Ground-state energy of a 3:2 mixture of vortices with Z = 1 and 26 in 2 dimensions

Classical vortices of the species P and Q, with charges Z = 1 and 26, fill a plane in the proportions 3:2. The pair energy is −Z_i Z_j ln r. A rigid background of charge density −1 neutralizes them, so a formula unit takes the area 55. Bound E₀, the infimum of the energy per formula unit P₃Q₂ over all periodic arrangements, with any cell.

Bounds are rounded outwards (lower ones down, upper ones up). Gaps and other differences come from the printed bounds.

Spread each charge over a disc of radius a. That can only lower the repulsions, and the smeared system's field energy is nonnegative. Undoing the self-energy and the change in the background's attraction leaves (Z²/2)(ln a − 1/4) − πZa²/4 per particle (Onsager, Lieb and Narnhofer). With one radius for all, the best area is ΣZ²/ΣZ = 1355/55, so a = 2.800 and E₀ ≥ 189.5 (bounds use the unrounded a). It's better to let each cover just the background that it neutralizes, which gives Z²(½ ln a − 3/8):
species | a | bound per particle | number
P | 0.56419 | −0.6612 | 3
Q | 2.8768 | 103.6589 | 2
The sum is E₀ ≥ 205.334.

Neutral crystals can coexist as thick slabs, and their energies add. The table gives Ewald energies per particle. It has the pure crystals and the best compounds tried (overall or for this composition), whose free parameters are tuned within a range.
formula | structure type | if unmixed | change | value, at most
P | triangular | – | – | −0.66055
Q | triangular | – | – | 104.08063
PQ | honeycomb | 51.71004 | 0.031 | 51.74059
P₂Q | centred honeycomb | 34.25318 | −0.12 | 34.13109
P₄Q | squares in squares | 20.28769 | −0.014 | 20.27322
P₆Q | triangles in triangles | 14.30248 | −0.013 | 14.28906
The lowest combination with the right composition is (1/2) Q + (3/2) P₂Q, with E ≤ 205.631. Here P₂Q is p6mm with a = 5.686, Q at (0, 0), P at (1/3, 2/3). This state is 0.297 above the better smearing bound. Overlaps account (from unrounded values) for 4.4% (P–Q) and 9.2% (Q–Q), and field energy for the rest.

More generally, replace each pair energy by a smooth h_ij(r) that is no larger. If the matrix of Fourier transforms ĥ_ij(k) is positive semidefinite, the sum of h over all pairs and self-pairs is a sum of squares over k, so keeping k = 0 alone gives E₀ ≥ [Σ n_i n_j ∫(h_ij − v_ij)/55 − Σ n_i h_ii(0)]/2, where n = 3, 2 and v_ij is the true pair energy. A semidefinite program takes h_ij as a Gaussian-smoothed pair energy plus a polynomial in r² times a Gaussian, and interval arithmetic verifies it. Its dual is the relaxed optimum, a set of neighbour shells (uncertified, and counted only above 0.02 neighbours) that no crystal need have. The uniform discs aren't among these functions, which is why a low degree can do worse. The table has the nearest shell of each kind of pair. Gaps are relative to ΣZ² = 1355, the coupling of a formula unit.
method | P around P | Q around P | Q around Q | lower bound | gap | seconds (per Gaussian width)
one radius | – | – | – | 189.5 | 1.2% | –
own radii | – | – | – | 205.334 | 0.022% | –
degree 3 | 13.1 at 1.40 | – | – | 201.80 | 0.28% | 0.2
degree 7 | 1.93 at 1.10 | 3.04 at 3.48 | 5.74 at 5.57 | 205.280 | 0.026% | 0.3
degree 15 | 0.89 at 1.04 | 2.96 at 3.36 | 5.86 at 5.60 | 205.427 | 0.015% | 0.7
degree 25 | 0.87 at 1.04 | 2.93 at 3.35 | 5.89 at 5.60 | 205.431 | 0.015% | 1.4
So 205.431 ≤ E₀ ≤ 205.631. For comparison, Q has 6 Q around Q at 5.48; P₂Q has 3 P around P at 3.28, 3 Q around P at 3.28 and 6 Q around Q at 5.69.

Do the species mix? For one species with Z = 1 at density 1, the same method proves an energy ε of at least −0.6605588 per particle. By scaling, a fully separated state, whatever its crystals, has E ≥ Σ n Z²(ε + ¼ ln Z) ≥ 206.179, and the pure crystals above give E ≤ 206.180. The combination above is lower, so mixing saves between 0.548 and 0.749 per formula unit.